Particular solutions in a notched octagon

The vertices are A(1, 0), B(5, 1), C(5, 2), D(4, 4), E(3, 4), F(0, 2), G(0, 1) and H(2, 2), anticlockwise. Enclose the lowest eigenvalues of the continuum −∇² with hard walls.

Bounds are rounded outwards (lower ones down, upper ones up), and the relative error ε is rounded up.

In polar coordinates about a corner, with θ = 0 on the next side and continuous across the polygon, write [ν] = J_ν(1.43r) sin νθ. If ν is a multiple of 180°/angle, this vanishes on both adjacent sides. The sum u of the terms below solves −∇²u = 1.43²u exactly, and is fitted to be small on the walls. Every fit starts from an accurate finite-element estimate of the level.

corner | angle | terms | r, θ at (3.4, 2.2) | value there
A | 49.40° | −0.85[3.644] | 3.256, 28.5° | −0.3338
B | 104.04° | −0.55[1.730] + 2.98[3.460] | 2.000, 53.1° | −0.3156
C | 153.43° | 1.03[1.173] + 2.44[2.346] | 1.612, 56.3° | 1.1071
D | 116.57° | −1.52[1.544] + 0.67[3.088] | 1.897, 71.6° | −0.8378
E | 146.31° | 0.3[1.230] + 3.7[2.461] | 1.844, 68.8° | 0.3991
F | 123.69° | −0.61[1.455] + 1.64[2.911] | 3.406, 93.4° | −0.5466
G | 63.43° | 0.04[2.838] | 3.606, −7.1° | −0.0041
H | 323.13° | 0.79[0.557] + 1.22[1.114] + 0.53[1.671] − 2.05[2.228] − 1.82[2.785] + 1.87[3.342] | 1.414, 124.7° | 1.5321

side | u at its midpoint, corner by corner | proved bound on its size along the side
AB | −0.753 + 0.116 + 0.477 + 0.026 − 0.017 + 0.140 = −0.011 | 0.031
BC | −0.095 − 0.120 − 1.056 + 0.411 + 0.008 + 0.867 = 0.015 | 0.022
CD | −0.134 + 0.353 − 1.192 + 0.220 + 0.001 + 0.754 = 0.002 | 0.040
DE | −0.034 + 1.241 + 0.506 − 0.031 − 0.003 − 1.646 = 0.033 | 0.040
EF | 0.288 − 0.295 + 0.004 + 0.036 + 0.016 − 0.074 = −0.025 | 0.036
FG | −0.0662 + 0.2574 − 0.2505 + 0.2571 + 0.0270 − 0.2225 = 0.0023 | 0.0080
GH | 0.059 − 0.792 − 0.378 + 0.530 + 0.848 − 0.271 = −0.004 | 0.037
HA | −0.897 − 0.358 + 0.500 + 0.971 − 0.203 − 0.007 = 0.006 | 0.042

On the disc of radius 1.3 about (3.4, 2.2), the angular mean of u is 1.000 J₀(1.43r), whose square integrates to 1.000²π×1.3²(J₀² + J₁²), with J₀ = 0.306 and J₁ = 0.582 at the rim. So ‖u‖ ≥ 1.51. Then ε = (wall maximum)√area/‖u‖ ≤ 0.042√12/1.51 ≤ 0.097, and Moler–Payne puts a level between 1.43²/(1 ± ε), in [1.86, 2.27]. It is λ₁, since finite elements prove λ₂ ≥ 4.76. Longer sums, with the wavenumber refitted, give:

terms | relative error ε | lower | upper | time
24 | 0.026 | 2.00 | 2.12 | 0.4 s
32 | 0.0039 | 2.048 | 2.065 | 0.5 s
40 | 0.0013 | 2.0538 | 2.0592 | 0.7 s
48 | 0.00056 | 2.0553 | 2.0577 | 1.0 s

With one corner left out and all 40 terms placed at the others, ε is useless without H (ν = 0.557), 0.028 without E (ν = 1.230), 0.026 without C (ν = 1.173), 0.013 without D (ν = 1.544), 0.0062 without B (ν = 1.730), 0.0019 without A (ν = 3.644), 0.0013 without F (ν = 1.455) and 0.0012 without G (ν = 2.838).

Higher levels are enclosed in the same way, and numbered by finite-element bounds on their neighbours.

level | the one before ≤ | the next ≥ | ε, 48 terms | enclosure
2 | 2.06 | 5.13 | 0.00025 | 4.8089 to 4.8114
3 | 4.82 | 7.54 | 0.0016 | 5.216 to 5.233
4 | 5.23 | 9.22 | 0.0020 | 7.666 to 7.698